Stability against breakup of α e⁺ e⁻ e⁻

Four point charges move in continuous three-dimensional space, with H = Σ pᵢ²/2mᵢ + Σᵢ<ⱼ qᵢqⱼ/rᵢⱼ and ħ = 1. Particles 1 to 4 are α, e⁺, e⁻, e⁻, with charges +2, +1, −1, −1 and masses 7294.3, 1, 1, 1 in electron masses, so that energies are in hartree. Only Coulomb forces act, and nothing decays. E is the bottom of the spectrum, at zero total momentum, with identical particles symmetric in space. Labels such as 13 name groups of particles. Is there a bound state, and by how much?

All bounds are rounded outwards (lower ones down, upper ones up). Percentages come from the printed numbers and, except the first trial function's, are rounded down.

By the HVZ theorem the continuum starts at the lowest breakup into two fragments. A trial energy proves binding only against lower bounds on those. A fragment with no attraction counts as 0, and a pair with attraction −g/r and ν = 1/mᵢ + 1/mⱼ has −g²/(2ν). Triples are bounded below by a verified local energy (Barta) or by their pairs. Upper bounds come from Gaussians or from their own breakups. Rounded outwards:
13 (α e⁻), 14: g = 2, ν = 1/7294.3 + 1, energy [−1.999726, −1.999725]
23 (e⁺ e⁻), 24: g = 1, ν = 2, energy −0.25
123 (α e⁺ e⁻), 124: [−2.002500, −1.999725], not shown to be below its pair 13
134 (α e⁻ e⁻): [−2.909440, −2.903301], at least 45% below its pair 13
234 (e⁺ e⁻ e⁻): [−0.263795, −0.262004], at least 4.8% below its pair 23

The breakups, up to symmetry, are:
fragments | their charges | energy
134 + 2 | 0, +1 | [−2.909440, −2.903301]
13 + 24 | +1, 0 | [−2.249726, −2.249725]
123 + 4 | +2, −1 | [−2.002500, −1.999725]
234 + 1 | −1, +2 | [−0.263795, −0.262004]
12 + 34 | +3, −2 | 0
The lowest is 134 + 2.

A first trial function is exp(−Σ aᵢⱼrᵢⱼ²), with a₁₃ = a₁₄ = 0.77, a₂₃ = a₂₄ = 4.8×10⁻⁴ and the rest zero. Its kinetic energy is (3/2)Σaν ≈ (3/2)(2 × 0.77 × 1.000 + 2 × 4.8×10⁻⁴ × 2) ≈ 2.313. Each ⟨1/r⟩ is √(8/(πΩ)), where Ω is the pair's resistance in a network of conductances aᵢⱼ: Ω₁₂ = 1042, Ω₁₃ = Ω₁₄ = 1.298, Ω₂₃ = Ω₂₄ = 1042, Ω₃₄ = 2.596. The potential energy is 2 × 0.04944 − 4 × 1.401 − 2 × 0.04944 + 0.9904 ≈ −4.614. The total, about −2.301, is 21% short of −2.909440.

Sums of such Gaussians, symmetrized and with every aᵢⱼ locally optimized as a random search adds terms, under a growing cap on their widths, give in ball arithmetic the upper bounds U. Margins are relative, and rounded down.
Gaussians | U | margin below −2.909440 | below −2.903301 (no proof) | seconds
1 | −2.5695 | −11.7% | −11.5% | 0.1
3 | −2.8634 | −1.59% | −1.38% | 0.4
8 | −2.8994 | −0.346% | −0.135% | 1.3
20 | −2.903042 | −0.220% | −0.00893% | 2.8
60 | −2.903204 | −0.215% | −0.00335% | 6.1
200 | −2.903275 | −0.212% | −8.96×10⁻⁴% | 22

The best U stays 2.6×10⁻⁵ above the fragments' upper bound, with ⟨r₂₃⟩ = 200 in the last trial state. So no binding is found, though these bounds don't exclude it. A separate splitting of H into triples gives E ≥ −2.9365, so the binding energy is at most 0.0332.